Handy–Bessis bounds for the asymmetric double well 0.25x⁶ − 0.1x⁴ − 5x² − x

A particle on the whole line has H = ½p² + V, with V = 0.25x⁶ − 0.1x⁴ − 5x² − x and ħ = m = 1. V has a local minimum of −11.0 at x ≈ 1.67; a local minimum of −7.67 at x ≈ −1.62; a local maximum of 0.0500 at x ≈ −0.100. Bound the lowest level, E₀.

Bounds, including derived ones, are rounded outwards (lower ones down, upper ones up). Widths come from the printed numbers.

The lowest state has no node, so μₜ = ∫xᵗψ dx are the moments of a positive measure. For a test function h, (H − E)h = R with
  R = −0.5h″ + (0.25x⁶ − 0.1x⁴ − 5x² − x − E)h.
At E = E₀, ∫Rψ dx = 0. Taking h = xᵗ gives
  0.25μₜ₊₆ − 0.1μₜ₊₄ − 5μₜ₊₂ − μₜ₊₁ − Eμₜ − 0.5t(t − 1)μₜ₋₂ = 0
With μ₀ = 1, in terms of E, μ₁, μ₂, μ₃, μ₄ and μ₅,
  μ₆ = 4E + 4μ₁ + 20μ₂ + 0.4μ₄
  μ₇ = 4Eμ₁ + 4μ₂ + 20μ₃ + 0.4μ₅
  μ₈ = 4 + 1.6E + 1.6μ₁ + 8μ₂ + 4Eμ₂ + 4μ₃ + 20.16μ₄
  μ₉ = 12μ₁ + 1.6Eμ₁ + 1.6μ₂ + 8μ₃ + 4Eμ₃ + 4μ₄ + 20.16μ₅

Their Hankel matrix must be positive. For instance,
  μ₄μ₆ − μ₅² = 4Eμ₄ + 4μ₁μ₄ + 20μ₂μ₄ + 0.4μ₄² − μ₅² ≥ 0
Where that fails, some h has R > 0, which the integral above forbids at E₀. At E = −9.3,
  h = x⁶ − 100x³ + 320x² − 320x + 124
  h″ = 30x⁴ − 600x + 640
  R = 0.25x¹² − 0.1x¹⁰ − 25x⁹ + 75x⁸ − 71x⁷ + 8.3x⁶ + 532x⁵ − 1527.4x⁴ + 350x³ + 2676x² − 2800x + 833.2
R is positive, with minimum 0.49 at x ≈ 1.65. As h > 0 too, the local energy E + R/h exceeds E, and E₀ > −9.3 (Barta).
At E = −6,
  h = x⁸ − 4x⁷ − 7x⁶ + 42x⁵ − 11x⁴ − 105x³ + 115x² − 57x + 19.5
  h″ = 56x⁶ − 168x⁵ − 210x⁴ + 840x³ − 132x² − 630x + 230
  R = 0.25x¹⁴ − x¹³ − 1.85x¹² + 10.9x¹¹ − 7.05x¹⁰ − 11.45x⁹ + 74.85x⁸ − 230.75x⁷ − 63.625x⁶ + 877.7x⁵ − 432.95x⁴ − 880x³ + 715.5x² − 46.5x + 2
R is positive, with minimum 0.11 at x ≈ 1.14. Here h changes sign at x ≈ 0.816 and 2.32. Kept only where h < 0, so that hR < 0, the test function is a trial state of energy below E, so E₀ < −6.
The table has the best bounds found as more moments are used, each with an exactly checked h. Diagonalization guides the search for E. The interval's width is relative to the first excitation energy, E₁ − E₀ ≈ 3.02.

moments up to | matrix size | E₀ | width | seconds
x⁶ | 4 | ≥ −11.0 | — | 0.02
x⁸ | 5 | ≥ −11.0 | — | 0.03
x¹⁰ | 6 | ≥ −9.2 | — | 0.04
x¹² | 7 | [−8.9, 0.4] | 3.1 | 0.05
x¹⁴ | 8 | [−8.9, −6.6] | 0.76 | 0.05
x¹⁶ | 9 | [−8.24, −7.0] | 0.41 | 0.06
x²⁰ | 11 | [−7.97, −7.64] | 0.11 | 0.09
x²⁴ | 13 | [−7.810, −7.73] | 0.026 | 0.1
x²⁸ | 15 | [−7.799, −7.781] | 0.0060 | 0.2
x³² | 17 | [−7.7896, −7.7861] | 0.0012 | 0.2
x⁴⁰ | 21 | [−7.78780, −7.787671] | 4.3×10⁻⁵ | 0.4

Any positive factor may multiply both the measure and the test function, which changes the recursion. With moments up to x²⁴, and factors scaled to the diagonalized state's size:

factor | E₀ | width
exp(−0.04x²) | [−7.809, −7.737] | 0.024
exp(−0.1x²) | [−7.809, −7.744] | 0.022
exp(−0.3x²) | [−7.817, −7.768] | 0.016
exp(−0.007x⁴) | [−7.805, −7.746] | 0.020
exp(−0.02x⁴) | [−7.800, −7.764] | 0.012
exp(−0.05x⁴) | [−7.795, −7.7840] | 0.0036

With the factor exp(−0.05x⁴),
  R = −0.5h″ + 0.2x³h′ + (0.23x⁶ − 0.1x⁴ − 4.7x² − x − E)h
  0.23μₜ₊₆ − 0.1μₜ₊₄ + 0.1(2t − 47)μₜ₊₂ − μₜ₊₁ − Eμₜ − 0.5t(t − 1)μₜ₋₂ = 0
At E = −8.3,
  h = x⁶ − 7x⁵ + 18.6x⁴ − 25x³ + 20.2x² − 9.7x + 2.54
  h′ = 6x⁵ − 35x⁴ + 74.4x³ − 75x² + 40.4x − 9.7
  h″ = 30x⁴ − 140x³ + 223.2x² − 150x + 40.4
  R = 0.23x¹² − 1.61x¹¹ + 4.178x¹⁰ − 5.05x⁹ − 0.714x⁸ + 25.169x⁷ − 58.6758x⁶ + 26.77x⁵ + 77.266x⁴ − 114.05x³ + 53.822x² − 8.05x + 0.882
R is positive, with minimum 0.099 at x ≈ 1.62. Also h > 0, so E₀ > −8.3.

moments up to | E₀ with this factor | width | seconds
x⁶ | ≥ −10.6 | — | 0.02
x⁸ | [−9.9, 0.3] | 3.4 | 0.03
x¹⁰ | [−9.2, −3.1] | 2.0 | 0.04
x¹² | [−8.15, −3.1] | 1.7 | 0.05
x¹⁴ | [−8.07, −6.9] | 0.39 | 0.05
x¹⁶ | [−8.04, −7.68] | 0.12 | 0.06
x²⁰ | [−7.806, −7.738] | 0.023 | 0.08
x²⁴ | [−7.795, −7.7840] | 0.0036 | 0.1
x²⁸ | [−7.7885, −7.7870] | 5.0×10⁻⁴ | 0.2
x³² | [−7.78777, −7.78757] | 6.6×10⁻⁵ | 0.2
x⁴⁰ | [−7.7877086, −7.7877058] | 9.3×10⁻⁷ | 0.4

Let E* be the lowest level for V = 0.25x⁶ − 0.05x⁴ − 5x² − x. With test functions exp(−0.05x⁴) h,
  R = −0.5h″ + 0.2x³h′ + (0.23x⁶ − 0.05x⁴ − 4.7x² − x − E)h
  0.23μₜ₊₆ − 0.05μₜ₊₄ + 0.1(2t − 47)μₜ₊₂ − μₜ₊₁ − Eμₜ − 0.5t(t − 1)μₜ₋₂ = 0
  μ₆ = (100E + 100μ₁ + 470μ₂ + 5μ₄)/23
  μ₇ = (100Eμ₁ + 100μ₂ + 450μ₃ + 5μ₅)/23
  μ₈ = (2300 + 500E + 500μ₁ + 2350μ₂ + 2300Eμ₂ + 2300μ₃ + 9915μ₄)/529
At E = −8,
  h = x⁶ − 6x⁵ + 12x⁴ − 10x³ + 6x² − 3.4x + 1.64
  h′ = 6x⁵ − 30x⁴ + 48x³ − 30x² + 12x − 3.4
  h″ = 30x⁴ − 120x³ + 144x² − 60x + 12
  R = 0.23x¹² − 1.38x¹¹ + 2.71x¹⁰ − 2x⁹ − 2.72x⁸ + 20.918x⁷ − 32.7228x⁶ − 18.83x⁵ + 65.118x⁴ − 10.7x³ − 28.308x² + 1.16x + 7.12
R is positive, with minimum 0.12 at x ≈ 1.65. Also h > 0, so E* > −8.
Moments up to x⁴⁰ put E* in [−7.4489927, −7.4489900], and E* − E₀ in [0.3387131, 0.3387186].